A sum of squares for two coupled anharmonic coordinates

(a) A particle in two dimensions has H = −∇² + V with V = x⁴ − x²/2 − xy + 2y² (ħ²/2m = 1). E₀ is its lowest energy. Enclose E₀ between a sum of squares and a Gaussian.
(b) As in (a), with V = x⁴ − x²/2 − xy + 4y².
(c) As in (a), with V = x⁴ − x²/2 − xy + 9y².

Bounds are rounded outwards (lower ones down, upper ones up). Gaps and percentages come from the rounded numbers as printed.

(a) For any real vector field W, H = ΣAᵢ†Aᵢ + U with Aᵢ = ∂ᵢ + Wᵢ and U = V + div W − |W|². So E₀ ≥ min U.

W = (x, y) has div W = 2 and |W|² = x² + y², so
  U = x⁴ − 3x²/2 − xy + y² + 2
    = (x² − 7/8)² + (1/4)(x − 2y)² + 79/64
and E₀ ≥ 79/64 > 1.23.

W = (2x/3, y) has div W = 5/3 and |W|² = 4x²/9 + y², so
  U = x⁴ − 17x²/18 − xy + y² + 5/3
    = (x² − 43/72)² + (1/4)(x − 2y)² + 6791/5184
and E₀ ≥ 6791/5184 > 1.30.

W = (21x/25 − 11y/50, 34y/25 − 11x/50) has div W = 11/5 and |W|² = 377x²/500 − 121xy/125 + 949y²/500, so
  U = x⁴ − 627x²/500 − 4xy/125 + 51y²/500 + 11/5
    = (x² − 79/125)² + (1/100)(x − 8y/5)² + 191y²/2500 + 28134/15625
and E₀ ≥ 28134/15625 > 1.80.

Upper bound. Let ψ² be Gaussian with covariance C = [[α, κ], [κ, β]] and mean 0, so that its kinetic energy is tr C⁻¹/4. Here ⟨V⟩ = 3α² − α/2 − κ + 2β. With α = 1/3, β = 1/3 and κ = 1/30, E₀ ≤ (25/33 + 25/33) + (1/3 − 1/6 − 1/30 + 2/3) = 382/165 < 2.32.

So 1.80 ≤ E₀ ≤ 2.32, a gap of 22% of the zero-point energy (2.35). Numerically (uncertified) E₀ ≈ 2.257. On the same scale the lower bounds 1.23, 1.30 and 1.80 miss it by 44%, 41% and 19%, and the upper by 2.7%.

(b) W = (x, y) has div W = 2 and |W|² = x² + y², so
  U = x⁴ − 3x²/2 − xy + 3y² + 2
    = (x² − 19/24)² + (1/12)(x − 6y)² + 791/576
and E₀ ≥ 791/576 > 1.37.

W = (2x/3, 5y/3) has div W = 7/3 and |W|² = 4x²/9 + 25y²/9, so
  U = x⁴ − 17x²/18 − xy + 11y²/9 + 7/3
    = (x² − 23/36)² + (1/3)(x − 3y/2)² + 17y²/36 + 2495/1296
and E₀ ≥ 2495/1296 > 1.92.

W = (13x/15 − y/6, 59y/30 − x/6) has div W = 17/6 and |W|² = 701x²/900 − 17xy/18 + 1753y²/450, so
  U = x⁴ − 1151x²/900 − xy/18 + 47y²/450 + 17/6
    = (x² − 29/45)² + (1/100)(x − 25y/9)² + 221y²/8100 + 9793/4050
and E₀ ≥ 9793/4050 > 2.41.

Upper bound. Here ⟨V⟩ = 3α² − α/2 − κ + 4β. With α = 2/5, β = 3/10 and κ = 1/25, E₀ ≤ (375/592 + 125/148) + (12/25 − 1/5 − 1/25 + 6/5) = 43187/14800 < 2.92.

So 2.41 ≤ E₀ ≤ 2.92, a gap of 17% of the zero-point energy (2.93). Numerically (uncertified) E₀ ≈ 2.854. On the same scale the lower bounds 1.37, 1.92 and 2.41 miss it by 51%, 32% and 15%, and the upper by 2.3%.

(c) W = (x, y) has div W = 2 and |W|² = x² + y², so
  U = x⁴ − 3x²/2 − xy + 8y² + 2
    = (x² − 7/8)² + (1/4)(x − 2y)² + 7y² + 79/64
and E₀ ≥ 79/64 > 1.23.

W = (3x/4, 11y/4) has div W = 7/2 and |W|² = 9x²/16 + 121y²/16, so
  U = x⁴ − 17x²/16 − xy + 23y²/16 + 7/2
    = (x² − 5/8)² + (3/16)(x − 8y/3)² + 5y²/48 + 199/64
and E₀ ≥ 199/64 > 3.10.

W = (13x/15 − 2y/15, 89y/30 − 2x/15) has div W = 23/6 and |W|² = 173x²/225 − 46xy/45 + 7937y²/900, so
  U = x⁴ − 571x²/450 + xy/45 + 163y²/900 + 23/6
    = (x² − 29/45)² + (1/50)(x + 5y/9)² + 1417y²/8100 + 13843/4050
and E₀ ≥ 13843/4050 > 3.41.

Upper bound. Here ⟨V⟩ = 3α² − α/2 − κ + 9β. With α = 1/3, β = 1/6 and κ = 0, E₀ ≤ (3/4 + 3/2) + (1/3 − 1/6 + 3/2) = 47/12 < 3.92.

So 3.41 ≤ E₀ ≤ 3.92, a gap of 13% of the zero-point energy (3.93). Numerically (uncertified) E₀ ≈ 3.862. On the same scale the lower bounds 1.23, 3.10 and 3.41 miss it by 67%, 19% and 12%, and the upper by 1.5%.